The fourth gap of the optical superlattice −5 cos 2x + 4 cos 8x

An atom on the infinite line has H = −d²/dx² + V with V = −5 cos 2x + 4 cos 8x, of period π, in recoil units. Bound the gap between bands 4 and 5.

Bounds are rounded outwards (lower ones down, upper ones up). Percentages, and bounds on the gap for this V, come from the printed numbers.

V is even, so by Floquet theory gap n lies between the levels aₙ and bₙ that grow out of cos nx and sin nx. Here they are a₄ and b₄, of period π. Subdividing the period proves V ≥ v = −7.63, against −9 from the amplitudes alone.

a₄ is the third level among 1, cos 2x, cos 4x, …, where
V × 1 = −5 cos 2x + 4 cos 8x
V cos 2x = −2.5 − 2.5 cos 4x + 2 cos 6x + 2 cos 10x
V cos 4x = −2.5 cos 2x + 2 cos 4x − 2.5 cos 6x + 2 cos 12x
V cos 6x = 2 cos 2x − 2.5 cos 4x − 2.5 cos 8x + 2 cos 14x
Twice the mean of f(H − E)g, for f and g up to cos 6x, is the matrix

  [−2E, −5, 0, 0]
  [−5, 4 − E, −2.5, 2]
  [0, −2.5, 18 − E, −2.5]
  [0, 2, −2.5, 36 − E]

At E = 18.017 its pivots in Gaussian elimination (exact in sign) are −36.0, −13.3, 0.452 and −0.00288. As three are negative, min–max gives a₄ < 18.017. On the omitted waves H − E ≥ q² + v − E, where q ≥ 8 is the wave number. So the Schur complement is at least the matrix minus Σ uuᵀ/(q² + v − E), with u each wave's column of couplings. For the lower bound take E = 17.98:

omitted | u | denominator
cos 8x | (4, 0, 0, −2.5) | 64 − 7.63 − 17.98 = 38.39
cos 10x | (0, 2, 0, 0) | 100 − 7.63 − 17.98 = 74.39
cos 12x | (0, 0, 2, 0) | 144 − 7.63 − 17.98 = 118.39
cos 14x | (0, 0, 0, 2) | 196 − 7.63 − 17.98 = 170.39

The entries that change are
(1, 1): −35.96 − 16/38.39 ≈ −36.3767752
(1, 4): 0 + 10/38.39 ≈ 0.2604845
(2, 2): −13.98 − 4/74.39 ≈ −14.0337707
(3, 3): 0.02 − 4/118.39 ≈ −0.0137866
(4, 4): 18.02 − 6.25/38.39 − 4/170.39 ≈ 17.8337216

The pivots become −36.4, −13.3, 0.455 and 0.0279. As only two are negative, a₄ ≥ 17.98.

b₄ is the second level among sin 2x, sin 4x, sin 6x, …, where
V sin 2x = −2.5 sin 4x − 2 sin 6x + 2 sin 10x
V sin 4x = −2.5 sin 2x − 2 sin 4x − 2.5 sin 6x + 2 sin 12x
V sin 6x = −2 sin 2x − 2.5 sin 4x − 2.5 sin 8x + 2 sin 14x
V sin 8x = −2.5 sin 6x − 2.5 sin 10x + 2 sin 16x
Up to sin 8x the matrix is

  [4 − E, −2.5, −2, 0]
  [−2.5, 14 − E, −2.5, 0]
  [−2, −2.5, 36 − E, −2.5]
  [0, 0, −2.5, 64 − E]

At E = 14.414 its pivots are −10.4, 0.186, 0.0532 and −67.8. As two are negative, b₄ < 14.414. For the lower bound take E = 14.379:

omitted | u | denominator
sin 10x | (2, 0, 0, −2.5) | 100 − 7.63 − 14.379 = 77.991
sin 12x | (0, 2, 0, 0) | 144 − 7.63 − 14.379 = 121.991
sin 14x | (0, 0, 2, 0) | 196 − 7.63 − 14.379 = 173.991
sin 16x | (0, 0, 0, 2) | 256 − 7.63 − 14.379 = 233.991

The entries that change are
(1, 1): −10.379 − 4/77.991 ≈ −10.43029
(1, 4): 0 + 5/77.991 ≈ 0.06411
(2, 2): −0.379 − 4/121.991 ≈ −0.41179
(3, 3): 21.621 − 4/173.991 ≈ 21.59801
(4, 4): 49.621 − 6.25/77.991 − 4/233.991 ≈ 49.52377

The pivots become −10.4, 0.187, 0.197 and 13.2. As only one is negative, b₄ ≥ 14.379.

So 3.566 ≤ a₄ − b₄ ≤ 3.638. With other numbers of waves in each sector:

waves | b₄ | a₄ | uncertainty/gap | time
3 | [14.379, 14.415] | [17.68, 18.46] | 23% | 2 ms
4 | [14.379, 14.414] | [17.980, 18.017] | 2.0% | 2 ms
5 | [14.380, 14.411] | [17.980, 18.016] | 1.9% | 2 ms
6 | [14.38184, 14.38212] | [17.981, 18.014] | 0.92% | 2 ms
7 | [14.3818591, 14.3818626] | [17.98312, 17.98384] | 0.020% | 2 ms
8 | [14.3818591, 14.3818619] | [17.9831517, 17.9831559] | 0.00019% | 2 ms

The gap therefore lies in [3.6012898, 3.6012968].

Perturbatively, a₄ − b₄ is about twice the amplitude for scattering from wave number −4 to 4. Keeping only forward steps:
−4 → −2 → 0 → 2 → 4: (−2.5)×(−2.5)×(−2.5)×(−2.5)/(12×16×12) ≈ 0.0170
−4 → 4: 2
Twice their sum is about 4.03, which is 1.12 times the true value.

Changing one amplitude:

amplitude of cos 8x | a₄ − b₄
−4 | [−3.53, −3.52]
0 | [0.0324, 0.0325]
2 | [1.81, 1.82]
4 | [3.60, 3.61]
8 | [7.17, 7.18]
12 | [10.7, 10.8]

The change of sign proves that gap 4 closes for some amplitude between −4 and 0.